Model of an ion on its second red and first blue sidebands with a Kerr term: lowest level of a sector

A doublet (σz = ±1, σ₊ = σ₋† = |↑⟩⟨↓|) couples to an untruncated oscillator a. In units of a's quantum,
H = a†a + 0.5σz + 0.05a†²a² + 0.4(a²σ₊ + a†²σ₋) + 0.8(a†σ₊ + aσ₋).
Enclose the lowest energy E among the states that H connects to |0,↑⟩ (no quanta).

Bounds are rounded outwards (lower ones down, upper ones up). Gaps, misses and percentage errors come from the printed numbers.

aσ₋ annihilates |0,↑⟩, and a†²σ₋ and a†σ₊ alternately generate |0,↑⟩, |2,↓⟩, |3,↑⟩, |5,↓⟩, |6,↑⟩, …. In this chain d(n) = ⟨n|H|n⟩ and β(n) = ⟨n−1|H|n⟩², counting sites from 0.
|3j,↑⟩: d(2j) = 3j + 0.5 + 0.05(3j)(3j−1) = 0.45j² + 2.85j + 0.5, β(2j) = 0.64(3j).
|3j+2,↓⟩: d(2j+1) = (3j+2) − 0.5 + 0.05(3j+2)(3j+1) = 0.45j² + 3.45j + 1.6, β(2j+1) = 0.16(3j+2)(3j+1).
Thus d = 0.5, 1.6, 3.8, 5.5, 8, 10.3, 13.1, 16, … and β = 0, 0.32, 1.92, 3.2, 3.84, 8.96, 5.76, 17.6, ….

For any weight q > 0, a link can lower the energy by at most qψ(n)² + (β/q)ψ(n−1)², by a completed square. So H ≥ diag R, with R(n) = d(n) − q(n) − β(n+1)/q(n+1) and q(0) = 0. The weights q(2j) = 0.625(3j) and q(2j+1) = 0.32(3j+2) give
R(2j) = 0.45j² + 2.85j + 0.5 − 0.625(3j) − 0.5(3j+1) = 0.45j² − 0.525j,
R(2j+1) = 0.45j² + 3.45j + 1.6 − 0.32(3j+2) − 1.024 = 0.45j² + 2.49j − 0.064.
So R = 0, −0.064, −0.075, 2.876, 0.75, … and E ≥ R(2) = −0.075.

Now keep sites 0 to 5 exact. For the tail, q(2j) = 0.8(3j) and q(2j+1) = 0.8(3j+2) give
R(2j) = 0.45j² + 2.85j + 0.5 − 0.8(3j) − 0.2(3j+1) = 0.45j² − 0.15j + 0.3,
R(2j+1) = 0.45j² + 3.45j + 1.6 − 0.8(3j+2) − 0.8 = 0.45j² + 1.05j − 0.8.
Beyond site 5, R(n) ≥ R(6) = 3.9 ≥ x = 0.119, so there the pivots of H − x, eliminated inwards by p(n) = d(n) − x − β(n+1)/p(n+1), are at least q(n). From q(6) = 7.2, rounding down:
p(5): 10.181 − 5.76/7.2 → 9.381
p(4): 7.881 − 8.96/9.381 → 6.925
p(3): 5.381 − 3.84/6.925 → 4.826
p(2): 3.681 − 3.2/4.826 → 3.017
p(1): 1.481 − 1.92/3.017 → 0.844
p(0): 0.381 − 0.32/0.844 → 0.001
All are positive, so E ≥ 0.119. The state ψ = (100, −67, 31, −11, 3, −1) has Σψ² = 15581 and Σdψ² = 5000 + 7182.4 + 3651.8 + 665.5 + 72 + 10.3 = 16582, and the links subtract 2(6700√0.32 + 2077√1.92 + 341√3.2 + 33√3.84 + 3√8.96) ≥ 14703, so ⟨H⟩ ≤ (16582 − 14703)/15581 ≤ 0.121.

The coupling lowers the level by S = d(0) − E ≈ 0.380. Each row is a separate certificate, whose pivots keep more digits than the worked ones.
last site kept | lower (pivots) | upper (chain cut there) | gap/S | time
1 | 0.06 | 0.27 | 0.55 | 3 ms
2 | 0.111 | 0.153 | 0.11 | 3 ms
3 | 0.1182 | 0.1245 | 0.017 | 3 ms
5 | 0.120424 | 0.120475 | 1.3e-4 | 4 ms
6 | 0.1204428 | 0.1204480 | 1.4e-5 | 4 ms
8 | 0.120445265 | 0.120445278 | 3.4e-8 | 4 ms

The bound −0.075 misses by 51% of S, of which 39% is ⟨R⟩ − R(2) and 61% the dropped squares. Uncertified, ⟨a†a⟩ ≈ 0.806 and ⟨σz⟩ ≈ 0.406.

Second-order perturbation theory about site 0 gives 0.5 − 0.32/1.1 ≈ 0.2091, which is too high by 23% of S. Fourth order adds (0.32/1.1²)(0.32/1.1 − 1.92/3.3) ≈ −0.0769, and the sum, 0.1322, is too high by 3.1% of S.

With the couplings scaled by λ, new round weights, and the miss and S taken from each row's upper bound:
λ | bound from the least R | E | its miss/S
0.25 | 0.48000 | [0.48151, 0.48152] | 8.2%
0.5 | 0.42000 | [0.42221, 0.42222] | 2.9%
1.5 | −1.338 | [−0.578, −0.577] | 71%
2 | −2.96 | [−1.73, −1.72] | 56%
3 | −7.30 | [−5.44, −5.43] | 32%